13 repelling beads joined by 12 springs into a star with arms of 1, 1, 2, 2, 3 and 3 springs

Classical beads a to m move in three dimensions. Each of the springs ab, bc, cd, de, df, dg, di, dk, gh, ij, kl, lm has the energy r²/2, and each of the 78 pairs of beads adds 1/r, r being their distance. Springs can cross. Enclose the lowest energy E₀.

Bounds are rounded outwards (lower ones down, upper ones up), the best c down, and energies in other dimensions up. Unless stated otherwise, gaps come from the printed bounds.

For any w > 0, 1/r ≥ m(w) − wr²/2 with m = (3/2)w^(1/3), and equality at w = 1/r³. Giving each pair a weight w leaves Σ m(w) plus a quadratic form in the positions, with the matrix Ω = L − L(w), where L is the springs' graph Laplacian and L(w) that of the weights. So Ω ⪰ 0 proves E₀ ≥ Σ m(w).

Equal weights. The degrees are 1, 2, 2, 6, 1, 1, 2, 1, 2, 1, 2, 2, 1, and det(λ − L) = λ(λ − 1)(λ² − 3λ + 1)(λ³ − 5λ² + 6λ − 1)(λ⁶ − 15λ⁵ + 78λ⁴ − 182λ³ + 197λ² − 90λ + 13). Its lowest nonzero root, 0.1981, must cover the eigenvalue 13w of L(w), so w = 0.01523 (rounded down) and E₀ ≥ 29.00.

Paths. There are 12, 21, 22, 16, 6, 1 pairs at graph distances D = 1, 2, 3, 4, 5, 6. Try w = c/D³. By Cauchy–Schwarz a pair's r² is at most D times the sum of r² along a shortest path, so it loads each spring there by c/D², shared equally among such paths. The loads, divided by c, are
cd dk: 1 + 6/4 + 9/9 + 9/16 + 4/25 + 1/36 = 4.2503
dg di: 1 + 6/4 + 8/9 + 5/16 + 2/25 = 3.7814
bc kl: 1 + 2/4 + 6/9 + 8/16 + 4/25 + 1/36 = 2.8544
de df: 1 + 5/4 + 4/9 + 2/16 = 2.8194
gh ij: 1 + 1/4 + 5/9 + 3/16 + 2/25 = 2.0731
ab lm: 1 + 1/4 + 1/9 + 5/16 + 3/25 + 1/36 = 1.8214
Loads up to 1 keep Ω ⪰ 0, so c ≈ 0.2353. The unrounded c gives m ≈ 0.9260, 0.4630, 0.3087, 0.2315, 0.1852, 0.1543 and E₀ ≥ 32.59. Testing Ω directly allows c = 0.3467, for 37.09.

Free weights. E is convex in the Gram matrix of the beads, so its minimum in 12 dimensions is easy to find, and its unrounded distances give the best w, here rounded down.
pairs | D | r | w | m | r in 3D
ab lm | 1 | 1.182 | 0.606 | 1.2694 | 1.18
bc kl | 1 | 1.444 | 0.331 | 1.0376 | 1.45
cd dk | 1 | 1.842 | 0.16 | 0.8143 | 1.89
de df | 1 | 1.369 | 0.389 | 1.0950 | 1.34
dg di | 1 | 1.706 | 0.201 | 0.8787 | 1.70
gh ij | 1 | 1.242 | 0.521 | 1.2070 | 1.25
ac km | 2 | 2.626 | 0.0552 | 0.5711 | 2.63
bd dl | 2 | 3.286 | 0.0281 | 0.4560 | 3.34
ce cf ek fk | 2 | 2.407 | 0.0717 | 0.6232 | 2.13
cg ci gk ik | 2 | 2.830 | 0.0441 | 0.5300 | 2.75
ck | 2 | 3.076 | 0.0343 | 0.4874 | 3.66
dh dj | 2 | 2.948 | 0.039 | 0.5087 | 2.94
ef | 2 | 2.157 | 0.0996 | 0.6953 | 2.02
eg ei fg fi | 2 | 2.327 | 0.0793 | 0.6444 | 2.09–3.04
gi | 2 | 2.653 | 0.0535 | 0.5652 | 2.41
ad dm | 3 | 4.467 | 0.0112 | 0.3356 | 4.52
be bf el fl | 3 | 3.680 | 0.02 | 0.4072 | 3.38
bg bi gl il | 3 | 4.093 | 0.0145 | 0.3658 | 4.02
bk cl | 3 | 4.367 | 0.012 | 0.3434 | 5.07
ch cj hk jk | 3 | 3.884 | 0.017 | 0.3857 | 3.76
eh ej fh fj | 3 | 3.405 | 0.0253 | 0.4404 | 3.13–4.28
gj hi | 3 | 3.699 | 0.0197 | 0.4051 | 3.42
ae af em fm | 4 | 4.793 | 0.00908 | 0.3129 | 4.48
ag ai gm im | 4 | 5.196 | 0.00712 | 0.2886 | 5.13
ak cm | 4 | 5.482 | 0.00607 | 0.2736 | 6.23
bh bj hl jl | 4 | 4.984 | 0.00807 | 0.3009 | 4.84
bl | 4 | 5.520 | 0.00594 | 0.2717 | 6.44
hj | 4 | 4.578 | 0.0104 | 0.3274 | 4.21
ah aj hm jm | 5 | 5.994 | 0.00464 | 0.2502 | 5.84
al bm | 5 | 6.554 | 0.00355 | 0.2288 | 7.58
am | 6 | 7.527 | 0.00234 | 0.1991 | 8.71
Ω has the diagonal 0.274, 0.928, 1.136, 4.343, 0.101, 0.101, 0.915, 0.3, 0.915, 0.3, 1.136, 0.928, 0.274, and exact elimination finds only the positive pivots 0.274, 0.362, 0.163, 0.707, 0.002, 0.002, 0.618, 0.0009, 0.522, 0.0009, 0.167, 0.009. So E₀ ≥ 39.59. Weights of 14 digits (0.01 s) give 39.60, and with the best of 150 descents in 3D,
39.60 ≤ E₀ ≤ 39.93.

Relative to the upper bound, the gap is 27% with equal weights, 18% with paths, 7.1% with the best c and 0.83% with free weights. The relaxed optimum spans 5 dimensions (numerically), with Σx² = 48.3, 25.1, 14.0, 3.16, 2.33 along its principal axes. The trial has Σx² = 65.4, 17.9, 13.8. Of the gap, from unrounded values, 0.7% is the quadratic form Ω, and the tangents lose 99.3%, led by the rows of eg (37.1%), eh (18.0%) and ce (11.3%). The best energies found in 1D (52.19) and in 2D (40.82) obey the same bound.